Casimir bounds for a Heisenberg magnet on an infinite decorated chain of four sites per cell

Site i has spin sᵢ and spin vector Sᵢ (ħ = 1). H is the sum of h over all shifts of the site numbers by multiples of 4. Enclose the ground-state energy per cell, e₀, for
  (a) h = S₁·S₂ + S₁·S₃ + S₁·S₄ + S₁·S₅ + S₂·S₇ + S₃·S₆, with all spins 3/2
  (b) h = S₁·S₂ + S₁·S₃ + S₁·S₄ + S₁·S₅ + S₂·S₇ + S₃·S₆, with spin 1 on sites 1, 2 and 3; 1/2 on site 4
  (c) h = 3S₁·S₂ + S₁·S₃ + 2S₁·S₄ + S₁·S₅ + S₂·S₇ + 3S₃·S₆, with spin 1/2 on site 1; 3/2 on sites 2, 3 and 4

(a) Giving each term its own lowest eigenvalue, e₀ ≥ −45/2. Larger blocks can do better, and the addition of angular momenta solves some of them. Translates of a term count as the same term.

If the spins of two groups of sites add up to p ≥ q, the scalar product of their spin vectors is at least −q(p + 1). Allowing stars (a site with some of its neighbours), write h as the sum of the left sides in
  (1/2)S₁·S₄ ≥ −(1/2)·(3/2)·(5/2) = −15/8
  (1/2)S₅·(S₁ + S₆ + S₇ + S₈ + S₉) ≥ −(1/2)·(3/2)·(17/2) = −51/8
  (1/2)S₆·(S₃ + S₅ + S₁₁) ≥ −(1/2)·(3/2)·(11/2) = −33/8
  (1/2)S₇·(S₂ + S₅ + S₁₀) ≥ −33/8
The shared terms add up: 1/2 + 1/2 = 1 for S₁·S₄, S₁·S₂, S₁·S₃, S₃·S₆, S₂·S₇; (1/2)·2 = 1 for S₁·S₅. So e₀ ≥ −33/2 = −16.5. Allowing bipartite blocks (two groups with every bond between them) gains nothing.

For an upper bound, take the state, repeated every eight sites, with
  S₁ᶻ = S₆ᶻ = S₇ᶻ = S₈ᶻ = 3/2, S₂ᶻ = S₃ᶻ = S₄ᶻ = S₅ᶻ = −3/2
A bond between separate factors of the state gives ⟨Sᵢᶻ⟩⟨Sⱼᶻ⟩. Two cells give e₀ ≤ [(3/2)·(−3/2) + (3/2)·(−3/2) + (3/2)·(−3/2) + (3/2)·(−3/2) + (−3/2)·(3/2) + (−3/2)·(3/2) + (−3/2)·(3/2) + (−3/2)·(3/2) + (−3/2)·(3/2) + (−3/2)·(3/2) + (3/2)·(−3/2) + (3/2)·(−3/2)]/2 = −27/2 = −13.5.

Hence −16.5 ≤ e₀ ≤ −13.5, a gap of 22% of the trial energy's depth below the spectrum's mean (at 0).

(b) Term by term, e₀ ≥ −11.

Allowing stars, write h as the sum of the left sides in
  (1/2)S₁·S₄ ≥ −(1/2)·(1/2)·2 = −1/2
  (1/2)S₅·(S₁ + S₆ + S₇ + S₈ + S₉) ≥ −(1/2)·1·(11/2) = −11/4
  (1/2)S₆·(S₃ + S₅ + S₁₁) ≥ −(1/2)·1·4 = −2
  (1/2)S₇·(S₂ + S₅ + S₁₀) ≥ −2
Here 1/2 + 1/2 = 1 for S₁·S₄, S₁·S₂, S₁·S₃, S₃·S₆, S₂·S₇; (1/2)·2 = 1 for S₁·S₅. So e₀ ≥ −29/4 = −7.25. Allowing bipartite blocks gains nothing.

For an upper bound, take coherent spins in a plane, with sites 1 to 4 at 0°, 180°, 180°, 180°, turning by 180° per cell. Each bond gives its coupling times sᵢsⱼ times a cosine. Leaving out any zeros, ⟨h⟩ = −1 − 1 + (1/2)·(−1) − 1 − 1 − 1 = −11/2 = −5.5.

Hence −7.25 ≤ e₀ ≤ −5.5, a gap of 32% of the trial energy's depth below the spectrum's mean (at 0).

(c) Term by term, e₀ ≥ −93/4.

Allowing stars, write h as the sum of the left sides in
  S₁·S₄ ≥ −(1/2)·(5/2) = −5/4
  S₆·S₃ ≥ −(3/2)·(5/2) = −15/4
  (1/2)S₁·(S₂ + S₃ + S₄) ≥ −(1/2)·(1/2)·(11/2) = −11/8
  (1/2)S₅·(S₁ + S₆ + S₇ + S₈ + S₉) ≥ −(1/2)·(1/2)·(13/2) = −13/8
  S₆·(S₃ + S₅) ≥ −(3/2)·3 = −9/2
  S₆·(S₃ + S₅ + S₁₁) ≥ −(3/2)·(9/2) = −27/4
Here 1 + 1/2 + 1/2 = 2 for S₁·S₄; 1 + 1 + 1 = 3 for S₃·S₆; 1/2 + 1/2 + 1 + 1 = 3 for S₁·S₂; 1/2 + 1/2 = 1 for S₁·S₃; (1/2)·2 = 1 for S₁·S₅. So e₀ ≥ −77/4 = −19.25. Allowing bipartite blocks gains nothing.

For an upper bound, take the state, repeated every eight sites, with
  S₁₀ + S₁₂ (spin 3) and S₇ + S₉ (spin 2) coupled to spin 1 up, with scalar product −8 and ⟨S₇ᶻ⟩ = −3/4, ⟨S₉ᶻ⟩ = −1/4, ⟨S₁₀ᶻ⟩ = ⟨S₁₂ᶻ⟩ = 1
  S₆ + S₈ (spin 3) and S₃ + S₅ (spin 2) coupled to spin 1 down, with scalar product −8 and ⟨S₃ᶻ⟩ = 3/4, ⟨S₅ᶻ⟩ = 1/4, ⟨S₆ᶻ⟩ = ⟨S₈ᶻ⟩ = −1
In a group of sites at its largest spin p, Sᵢ acts as sᵢ/p times the group's spin, and an inner bond gives sᵢsⱼ. The moments follow from a rule: if spins p and q are coupled to total spin S with Sᶻ = S, the first has the mean z component [S(S+1) + p(p+1) − q(q+1)]/(2S + 2). Two cells give e₀ ≤ [3·(−1) + (−1/4)·(3/4) + 2·(−1) + (−1/4)·(1/4) − 3/4 + 3·(−3) + 3·(−1) + (1/4)·(−3/4) + 2·(−1) + (1/4)·(−1/4) + (−1)·(3/4) + 3·(−3)]/2 = −15.

Hence −19.25 ≤ e₀ ≤ −15, a gap of 28% of the trial energy's depth below the spectrum's mean (at 0).